Two-electron density-matrix bounds for triplet CCl⁻ at 3.8 Å, (10e, 7o)

The bond is stretched from 1.89 to 3.8 Å. H is the Coulomb Hamiltonian of 10 electrons in the 7 natural orbitals of a ³A₂ CASSCF/cc-pVDZ solution, with 7 inner orbitals (5 a₁, 1 b₁, 1 b₂) kept full. This finite model is defined by its integrals in double precision, and its lower bounds say nothing about the continuum.

Orbitals (C2v labels):
1 (b₁), 2 (b₂): Cl 3pπ
3 (a₁): Cl 3pσ
4 (a₁): C 2sσ
5 (b₁), 6 (b₂): C 2pπ
7 (a₁): C 2pσ

The determinant Φ with occupations |2222110⟩ and unpaired spins up lies at −497.2317 hartree. E is H's lowest triplet eigenvalue, in millihartree (mEh) from there, and −E will be called the correlation energy. How closely does each positivity condition bound E, and what does it forbid?

Energy bounds are rounded outwards (lower ones down, upper ones up). The gaps and percentages that follow come from the printed numbers, and are rounded up where marked ≤.

⟨H⟩ is linear in the one- and two-electron density matrices (the moments), so its minimum under conditions that every state obeys is a lower bound, here certified in interval arithmetic. The minimizing moments are called the optimum. With annihilators a, occupations n = a†a and their total N, ⟨B†B⟩ ≥ 0 for any linear combination B of monomials aa (D), a†a† (Q) or a†a (G). With S_z = S = 1, the sum rules are ⟨X(N↑ − 6)⟩ = ⟨X(N↓ − 4)⟩ = ⟨XS₊⟩ = 0 for X = 1 or a†a. They fix 15 ↑↑, 24 ↑↓ and 6 ↓↓ electron pairs, and 0, 3 and 3 hole pairs. The 503 distinct moments fill blocks of these sizes.
operators | A₁ | A₂ | B₁ | B₂
D, Q, ΔS_z = 0 | 17 | 8 | 12 | 12
D, Q, ΔS_z = ±1 | 5 | 4 | 6 | 6
G, ΔS_z = 0 | 34 | 16 | 24 | 24
G, ΔS_z = ±1 | 17 | 8 | 12 | 12

H couples Φ by V = 123 mEh to a function with occupations |2220112⟩ that lies Δ = 837 above it, so those two alone reach about Δ/2 − √(V² + Δ²/4) = −18. Full CI (56 ³A₂ functions) gives a state Ψ with the leading weights |2222110⟩ 0.976, |2220112⟩ 0.021, |2221111⟩ 0.0029 and occupations 2.000, 2.000, 2.000, 1.956, 1.000, 1.000, 0.044. Ψ proves E ≤ −19.1039 and is numerically exact, so a lower bound's gap to that is its own slack. Among cheaper upper bounds, CISD (31 functions) gives −19.1039 and CISDT (51 functions) gives −19.1039, with excitations counted by orbital occupations.

In the ladder, Pauli caps each spin orbital at one electron. An eigenvalue is the least value of a condition's mean square over B with coefficients of norm 1, and the last column has those below −10⁻⁵ of the next two conditions, at each optimum.
conditions | E ≥ | gap | gap over −E | seconds | eigenvalues
D | −7708 | 7688.8961 | 40248% | 0.1 | Q −4.0, G −14
D+Pauli | −6733 | 6713.8961 | 35144% | 0.1 | Q −1.0, G −7.5
DQ | −24.32 | 5.2161 | 27% | 0.2 | G −0.024
DG | −28.96 | 9.8561 | 52% | 0.3 | Q −0.044
DQG | −19.1040 | 0.0001 | ≤ 0.00053% | 0.3 | –

D alone lets orbital 4 [C 2sσ] hold 4.97 electrons, and Pauli closes 13% of the D gap.

The D+Pauli optimum violates Q, for example on orbitals 1, 2 [Cl 3pπ]. For B = a†₁↑a†₂↑, B†B = (1−n₁↑)(1−n₂↑) = 1 − n₁↑ − n₂↑ + n₁↑n₂↑ has the rounded mean 0.000 in Ψ, but −1.000 in that optimum. In all, Q closes 99.9% of the D+Pauli gap. Imposing this inequality alone gives E ≥ −6162, or 8.5% of the gain from Q. All of Q on these 2 orbitals gives E ≥ −4904, or 27% of that gain.

The DQ optimum violates G, for example on orbitals 4 [C 2sσ] and 7 [C 2pσ]. Take B₁ = a†₇↑a₄↓ and B₂ = a†₄↑a₇↓.
rounded mean of | Ψ | DQ
B₁†B₁ = n₄↓(1−n₇↑) = n₄↓ − n₄↓n₇↑ | 0.976 | 0.953
B₂†B₂ = (1−n₄↑)n₇↓ = n₇↓ − n₄↑n₇↓ | 0.021 | 0.016
B₁†B₂ = a†₄↓a₇↑a†₄↑a₇↓ = −a†₄↑a†₄↓a₇↓a₇↑ | 0.142 | 0.184
In the last column the cross term's size exceeds the Cauchy–Schwarz limit √(0.953×0.016) = 0.123. For B = B₁ − 4B₂, ⟨B†B⟩ = 0.953 + 16×0.016 − 8×0.184 = −0.263, against 0.176 in Ψ. In all, G closes 99.998% of the DQ gap. Imposing this 2×2 block alone gives E ≥ −20.891, or 66% of the gain from G. All of G on these 2 orbitals gives E ≥ −19.1086, or 99.9% of that gain.

The DG optimum violates Q, for example on orbitals 5 [C 2pπ] and 7 [C 2pσ]. For B = a†₅↑a†₇↑, B†B = (1−n₅↑)(1−n₇↑) = 1 − n₅↑ − n₇↑ + n₅↑n₇↑ has the rounded mean 0.000 in Ψ, but −0.024 in that optimum. In all, Q closes 99.999% of the DG gap. Imposing this inequality alone gives E ≥ −28.34, or 6.3% of the gain from Q. All of Q on these 2 orbitals gives E ≥ −28.34, or 6.3% of that gain.

The optima's moments, here and above, are uncertified. In this selection, n with no arrow counts both spins, and S is an orbital's spin.
rounded mean of | Ψ | DQG | DQ
n₁, n₂, n₃ | 2.000 | 2.000 | 2.000
n₄ | 1.956 | 1.956 | 1.934
n₅, n₆ | 1.000 | 1.000 | 1.000
n₇ | 0.044 | 0.044 | 0.066
a†₇↑a†₇↓a₄↓a₄↑ | −0.142 | −0.142 | −0.184
S₅·S₆ | 0.250 | 0.250 | 0.228

So −19.1040 ≤ E ≤ −19.1039.